A moment hierarchy for spins 1 on a polyhedron of 6 triangles and 9 quadrilaterals

All 14 sites have spin s = 1. H = Σ J Sᵢ·Sⱼ over 27 bonds:
J = 1 on the path 1–2–…–14, 1–6, 1–11, 2–5, 2–10, 3–9, 4–7, 4–8, 5–7, 6–14, 7–13, 7–14, 8–13, 9–12, 11–14
It has 4,782,969 states and 6 site symmetries. Enclose its ground-state energy E₀.

Bounds are rounded outwards (lower ones down, upper ones up). Gaps and percentages come from the printed bounds.

Luttinger–Tisza. As a matrix, J + diag(μ) ⪰ 0 for μ = 2.98 on {1,3,12}, 3.98 on {2,9,11}, 3.03 on {4,5,6,8,13,14}, 1.25 on {7} and 3.01 on {10}. Then H + ½Σ μSᵢ² is a sum of squares, and E₀ ≥ −½Σ μ s(s+1) = −½(3×2.98×2 + 3×3.98×2 + 6×3.03×2 + 1.25×2 + 3.01×2) ≥ −43.320. With s² instead, unentangled states have ⟨H⟩ ≥ −21.660.

Or split H into solvable pieces and their symmetry images, and add up the minima. S(A) sums the spins on the sites A:
  S₂·S(1,3,5,10) ≥ −1×(4 + 1) = −5; likewise S₉·S(3,8,10,12) and S₁₁·S(1,10,12,14)
  0.5 S₄·S(3,5) ≥ −0.5×1×(2 + 1) = −1.5; likewise S₄·S(3,8), S₆·S(1,5), S₆·S(1,14), S₁₃·S(8,12) and S₁₃·S(12,14)
  0.25 S(4,5,7)² ≥ 0; likewise S(4,7,8)², S(5,6,7)², S(6,7,14)², S(7,8,13)² and S(7,13,14)²
Pairs in several pieces get their full J: 2×0.5 = 1 on 1–6, 4–5, 4–7, 5–7 (and pairs equivalent by symmetry). Subtract the squares' s(s+1) terms, 4.5×2 = 9. So E₀ ≥ −3×5 − 6×1.5 − 9 = −33. Luttinger–Tisza's optimum would make S₂·S(1,3,5,10) ≈ −8.0, below its minimum.

From above, couple spins of sizes a and b to c (a ⊗ b → c), step by step. In a coupled state Sᵢ acts as gᵢS(A) (projection theorem), with g = 1 at first. Joining A to B adds the energy K times the product S(A)·S(B), where K = Σ J gᵢgⱼ over the bonds between them:
  Align S(1,3,5,10) to 4: g = 1/4.
  Align S(4,6,13) to 3: g = 1/3.
  Align S(8,12) to 2: g = 1/2.
  S(4,6,13) with S₇, 3 ⊗ 1 → 3: product (12 − 12 − 2)/2 = −1, K = 3×1×(1/3) = 1, energy −1; g scales by (12 − 1)/12 = 11/12 and 1/12.
  S(4,6,7,13) with S₁₁, 3 ⊗ 1 → 4: product (20 − 12 − 2)/2 = 3, K = 0, energy 0; g scales by (12 + 3)/20 = 3/4 and 1/4.
  S(1,3,5,10) with S₂, 4 ⊗ 1 → 3: product (12 − 20 − 2)/2 = −5, K = 4×1×(1/4) = 1, energy −5; g scales by (20 − 5)/12 = 5/4 and −1/4.
  S(1,2,3,5,10) with S(8,12), 3 ⊗ 2 → 5: product (30 − 12 − 6)/2 = 6, K = 0, energy 0; g scales by (12 + 6)/30 = 3/5 and 2/5.
  S(1,2,3,5,8,10,12) with S₉, 5 ⊗ 1 → 4: product (20 − 30 − 2)/2 = −6, K = 2×1×(3/16) + 2×1×(1/5) = 0.775, energy −4.65; g scales by (30 − 6)/20 = 6/5 and −1/5.
  S(1,2,3,5,8,9,10,12) with S₁₄, 4 ⊗ 1 → 5: product (30 − 20 − 2)/2 = 4, K = 0, energy 0; g scales by (20 + 4)/30 = 4/5 and 1/5.
  S(1,2,3,5,8,9,10,12,14) with S(4,6,7,11,13), 5 ⊗ 4 → 1: product (2 − 30 − 20)/2 = −24, K = 7349/12000, energy −14.698.
So E₀ ≤ −1 − 5 − 4.65 − 14.698 = −25.348, with S = 1.

Matrix-product states of spin 1 keeping 10, 30, 100 and 300 multiplets (8 s) certify E₀ ≤ −26.588, −27.040, −27.091 and −27.092. From below, minimize ⟨H⟩ over moments that obey ⟨O†O⟩ ≥ 0 for O in a growing span of operators, and two commutator conditions that any ground state meets. Quadratics are Sᵢ·Sⱼ, Sᵢ×Sⱼ and the symmetric traceless tensors SᵢᵃSⱼᵇ (also with i = j). Gaps are relative to the best trial energy, −27.092:
  the identity and the 14 spins, which is Luttinger–Tisza with the best μ (25 moments, <0.1 s): E₀ ≥ −43.248, gap 60%
  + quadratics on the 27 bonds (274 moments, 0.1 s): E₀ ≥ −28.033, gap 3.5%
  + quadratics on 66 pairs within distance 2 (783 moments, 0.8 s): E₀ ≥ −27.522, gap 1.6%
  + quadratics on all 91 pairs (836 moments, 1 s): E₀ ≥ −27.401, gap 1.1%
  + ⟨[H, Sᵢ·Sⱼ×Sₖ]⟩ = 0 (836 moments, 1 s): E₀ ≥ −27.391, gap 1.1%
  + ⟨[O†, [H, O]]⟩ ≥ 0 (836 moments, 5 s): E₀ ≥ −27.359, gap 0.99%
So −1.9543 ≤ E₀/14 ≤ −1.9351. Entanglement gains at least −21.66 + 27.092 = 5.432, and the enclosure's width, 0.267, is 4.9% of that.

The quadratics gain 15.847 in reaching −27.401. That bound falls to −28.638 (8% of the gain lost) without Sᵢ·Sⱼ, falls to −33.223 (37% of the gain lost) without Sᵢ×Sⱼ and barely changes without the tensors.

Uncertified mean ⟨Sᵢ·Sⱼ⟩ in the last relaxation (trial state in brackets), for 36 of the 91 pairs:
  distance 1: −1.201 (−1.199) on 6 pairs like 1–2, −1.318 (−1.274) on 3 pairs like 1–6, −1.167 (−1.175) on 3 pairs like 2–5, −1.228 (−1.218) on 3 pairs like 2–10, −1.094 (−1.101) on 6 pairs like 4–5, −0.180 (−0.384) on 3 pairs like 4–7, −0.636 (−0.381) on 3 pairs like 5–7
  distance 2: 0.847 (0.872) on 3 pairs like 1–3
  distance 3: −0.818 (−0.846) on 6 pairs like 1–4
The pieces' gap of 22% arises as the trial state's unrounded correlations give S₂·S(1,3,5,10) ≈ −4.79 against −5, 0.5 S₄·S(3,5) ≈ −1.19 against −1.5 and 0.25 S(4,5,7)² ≈ 0.57 against 0.

With ⟨H⟩ at most the trial energy, quadratics and commutators certify that in any ground state ⟨Sᵢ·Sⱼ⟩, averaged over the 3 pairs like 5–7, is in [−1.193, 0.082], which leaves its sign open. Likewise 0.1 ≤ S(S+1) ≤ 3.6, so the total spin is 1.